Three spin-½ fermions on a ring with a barrier

Three spin-½ fermions (ħ = m = 1) move in the continuum on a ring of circumference 10, with −5 ≤ x ≤ 5, in the potential v(x) = 0.2χ[−0.5, 0.5], where χ is 1 on its interval and 0 elsewhere. They have the Rydberg-dressed repulsion w(r) = 0.5/[1 + (r/2)⁶] along the chord r = (10/π)|sin(πΔx/10)|. E is the lowest doublet without flux. What does a flux Φ of half a quantum do?

Bounds, including those on w and one-particle levels, are rounded outwards (lower ones down, upper ones up). Gaps come from the printed numbers.

The lowest one-particle levels are:
Φ | orbital | free wavenumber | energy to first order in v | certified at least
0 | 1 | 0 | 0 + 0.020 | 0.015
0 | 2, 3 | ±(1/5)π | 0.197 + 0.020 ± 0.019 | 0.198, 0.235
0 | 4, 5 | ±(2/5)π | 0.790 + 0.020 ± 0.015 | 0.794, 0.826
½ | 1, 2 | ±(1/10)π | 0.049 + 0.020 ± 0.020 | 0.049, 0.083
½ | 3, 4 | ±(3/10)π | 0.444 + 0.020 ± 0.017 | 0.446, 0.482
Dropping w gives E ≥ 2 × 0.015 + 0.198 = 0.228, and w ≥ w(10/π) ≥ 0.028 for each of three pairs raises that to 0.312.

A preliminary trial state gives E ≤ 0.76. Bazley's inequality w ≥ P[P(w + c)⁻¹P]⁻¹P − c holds for any projection P and shift c > 0. If P keeps the orbital products with energy under the cutoff 0.76 + 3c, all others stay at or above 0.76, and a finite matrix gives the bound. Projected singly, the pairs in the orbitals (1,1,2), even or odd under exchange, would trade means for harmonic means:
pair | number | ⟨w⟩ | 1/⟨1/(w + 0.05)⟩ − 0.05
(1,1) even | 1 | 0.244 | 0.119
(1,2) odd | 1.5 | 0.238 − 0.137 ≈ 0.101 | 0.061
(1,2) even | 0.5 | 0.238 + 0.137 ≈ 0.375 | 0.267
First order is about 0.228 + 0.244 + 1.5 × 0.101 + 0.5 × 0.375 ≈ 0.811. The cutoff 0.91 keeps ten doublets and gives 0.656. The best trial state's main configurations in the first eight orbitals have these uncertified weights.
orbitals | energy | in that matrix's lowest state | in the best trial state
(1,1,2) | 2 × 0.015 + 0.198 = 0.228 | 0.9187 | 0.9144
(2,3,3) | 0.198 + 2 × 0.235 = 0.668 | 0.0644 | 0.0435
(1,2,3) | 0.015 + 0.198 + 0.235 = 0.448 | 0.0157 | 0.0151
(1,2,5) | 0.015 + 0.198 + 0.826 = 1.039 | left out | 0.0117
(1,3,4) | 0.015 + 0.235 + 0.794 = 1.044 | left out | 0.0115
(1,1,4) | 2 × 0.015 + 0.794 = 0.824 | 0.0012 | 0.0015
(3,4,5) | 0.235 + 0.794 + 0.826 = 1.855 | left out | 0.0009
all others | – | under 0.0005 | 0.0014

Rayleigh–Ritz gives upper bounds, and gaps are relative to w's effect, 0.523.
c | cutoff | states | lower | upper | gap | time
0.05 | 0.91 | 10 | 0.65 | 0.78 | 25% | 40 ms
0.3 | 1.66 | 29 | 0.744 | 0.755 | 2.1% | 50 ms
1 | 3.76 | 112 | 0.7501 | 0.7516 | 0.29% | 60 ms
2 | 6.76 | 270 | 0.751044 | 0.751145 | 0.019% | 0.10 s
5 | 15.76 | 978 | 0.7511142 | 0.7511181 | 0.00075% | 0.76 s
So 0.7511142 ≤ E ≤ 0.7511181. The trial state has ⟨Σw⟩ ≈ 0.475 and largest natural occupations 1.878, 0.987, 0.109, 0.014.

The same method encloses the other states.
state | bound without w | main orbitals and weight | lower | upper | minus E
lowest quartet at Φ = 0 | 0.448 | (1,2,3), 99% | 0.8535716 | 0.8535758 | [0.1024535, 0.1024616]
lowest doublet at Φ = ½ | 0.181 | (1,1,2), 91% | 0.707934 | 0.707952 | [−0.0431841, −0.0431622]
lowest quartet at Φ = ½ | 0.578 | (1,2,3), 99% | 0.9809332 | 0.9809372 | [0.2298151, 0.2298230]
The flux lowers the ground state by between 0.0431622 and 0.0431841. The ground state is a doublet at both fluxes.

Other repulsions give:
w | ground state at Φ = 0 | at Φ = ½ | shift
0.05/[1 + (r/2)⁶] | doublet [0.28722, 0.28723] | doublet [0.24138, 0.24139] | [−0.04585, −0.04583]
0.125/[1 + (r/2)⁶] | doublet [0.37065, 0.37066] | doublet [0.32572, 0.32573] | [−0.04494, −0.04492]
0.25/[1 + (r/2)⁶] | doublet [0.50347, 0.50348] | doublet [0.45958, 0.45959] | [−0.04390, −0.04388]
0.75/[1 + (r/2)⁶] | doublet [0.98008, 0.98013] | doublet [0.93666, 0.93671] | [−0.04347, −0.04337]